The bottom of a frustrated band on an infinite decorated chain of four sites per cell

The operator cᵢ† puts a particle on site i. H is the sum of h over all shifts of the site numbers by multiples of 4. Enclose the lowest one-particle energy E₀ for
  (a) h = (−2c₁†c₂ − c₁†c₄ − c₁†c₅ − c₂†c₃ + c₃†c₅ − c₃†c₇ − c₄†c₅ + h.c.) + 2c₂†c₂ + c₃†c₃ + 2c₄†c₄
  (b) h = (2c₁†c₂ − 2c₁†c₄ − 2c₁†c₅ + c₂†c₃ − 2c₃†c₅ − 2c₃†c₇ + 2c₄†c₅ + h.c.) − c₃†c₃
  (c) h = (2c₁†c₂ − 2c₁†c₄ − 2c₁†c₅ − 2c₂†c₃ + 2c₃†c₅ + 2c₃†c₇ + c₄†c₅ + h.c.) + 2c₁†c₁ + 2c₂†c₂ + c₄†c₄
  (d) h = (−c₁†c₂ − c₁†c₄ + c₁†c₅ − c₂†c₃ − c₃†c₅ − c₃†c₇ + c₄†c₅ + h.c.) − c₄†c₄

Bounds are rounded outwards (lower ones down, upper ones up). Percentages come from the rounded numbers as printed.

(a) For amplitudes that gain a phase z = exp(ik) per cell, H becomes
  [−z − z⁻¹, −2, z⁻¹, −1 − z⁻¹]
  [−2, 2, −1, 0]
  [z, −1, 1 − z − z⁻¹, 0]
  [−1 − z, 0, 0, 2]
Making every hopping negative can only lower E₀, as replacing ψ by |ψ| shows. The least ratio Hψ/ψ of any positive ψ is then a lower bound (Barta). With all hoppings negative and z = 1, (9, 4, 5, 3) goes to (−37, −15, −18, −12), so E₀ ≥ −37/9 ≥ −4.12.

With the true signs, and x = cos k in [−1, 1], the leading minors of H + 3.6 are
  −2x + 3.6 ≥ 1.6, least at x = 1
  −11.2x + 16.16 ≥ 4.96, least at x = 1
  22.4x² − 77.84x + 65.136 ≥ 9.696, least at x = 1
  147.84x² − 463.024x + 315.2416 ≥ 0.0576, least at x = 1
The last is never negative and the others are positive, so by Sylvester's criterion E₀ ≥ −3.6. But det(H + 3.5) = 143x² − 432.5x + 280.4375 is −9.0625 at x = 1, so a level lies below −3.5.

Hence −3.6 ≤ E₀ ≤ −3.5, a gap of 2.1% of the upper bound's depth below the spectrum's mean (at 5/4). Numerically (uncertified) E₀ ≈ −3.5994, so the upper bound has over 99% of the slack.

(b) Now H(z) is
  [−2z − 2z⁻¹, 2, −2z⁻¹, −2 + 2z⁻¹]
  [2, 0, 1, 0]
  [−2z, 1, −1 − 2z − 2z⁻¹, 0]
  [−2 + 2z, 0, 0, 0]
With all hoppings negative and z = 1, (8, 3, 6, 4) goes to (−66, −22, −49, −32), so E₀ ≥ −33/4 = −8.25.

With the true signs, the leading minors of H + 7.2 are
  −4x + 7.2 ≥ 3.2, least at x = 1
  −28.8x + 47.84 ≥ 19.04, least at x = 1
  115.2x² − 373.92x + 260.608 ≥ 1.888, least at x = 1
  599.04x² − 2112.704x + 1527.2576 ≥ 13.5936, least at x = 1
So E₀ ≥ −7.2. But det(H + 7.1) = 579.36x² − 2010.768x + 1419.4871 is −11.9209 at x = 1, so a level lies below −7.1.

Hence −7.2 ≤ E₀ ≤ −7.1, a gap of 1.5% of the upper bound's depth below the spectrum's mean (at −1/4). Numerically E₀ ≈ −7.1479, so the lower bound has 52% of the slack.

(c) Now H(z) is
  [2 − 2z − 2z⁻¹, 2, 2z⁻¹, −2 + z⁻¹]
  [2, 2, −2, 0]
  [2z, −2, 2z + 2z⁻¹, 0]
  [−2 + z, 0, 0, 1]
With all hoppings negative and z = 1, (7, 4, 8, 3) goes to (−47, −22, −54, −18), so E₀ ≥ −27/4 = −6.75.

With the true signs, the leading minors of H + 4.9 are
  −4x + 6.9 ≥ 2.9, least at x = 1
  −27.6x + 43.61 ≥ 16.01, least at x = 1
  −110.4x² + 39.2x + 158.489 ≥ 8.889, least at x = −1
  −540.96x² + 212.52x + 786.0351 ≥ 32.5551, least at x = −1
So E₀ ≥ −4.9. But det(H + 4.8) = −522.24x² + 201.28x + 717.2416 is −6.2784 at x = −1, so a level lies below −4.8.

Hence −4.9 ≤ E₀ ≤ −4.8, a gap of 1.7% of the upper bound's depth below the spectrum's mean (at 5/4). Numerically E₀ ≈ −4.8168, so the lower bound has 83% of the slack.

(d) Now H(z) is
  [z + z⁻¹, −1, −z⁻¹, −1 + z⁻¹]
  [−1, 0, −1, 0]
  [−z, −1, −z − z⁻¹, 0]
  [−1 + z, 0, 0, −1]
With all hoppings negative and z = 1, (5, 2, 3, 3) goes to (−21, −8, −13, −13), so E₀ ≥ −13/3 ≥ −4.34.

With the true signs, the leading minors of H + 3.8 are
  2x + 3.8 ≥ 1.8, least at x = −1
  7.6x + 13.44 ≥ 5.84, least at x = −1
  −15.2x² − 2x + 43.472 ≥ 26.272, least at x = 1
  −57.76x² + 36.48x + 94.8416 ≥ 0.6016, least at x = −1
So E₀ ≥ −3.8. But det(H + 3.7) = −54.76x² + 34.78x + 81.4131 is −8.1269 at x = −1, so a level lies below −3.7.

Hence −3.8 ≤ E₀ ≤ −3.7, a gap of 2.9% of the upper bound's depth below the spectrum's mean (at −1/4). Numerically E₀ ≈ −3.7935, so the upper bound has 94% of the slack.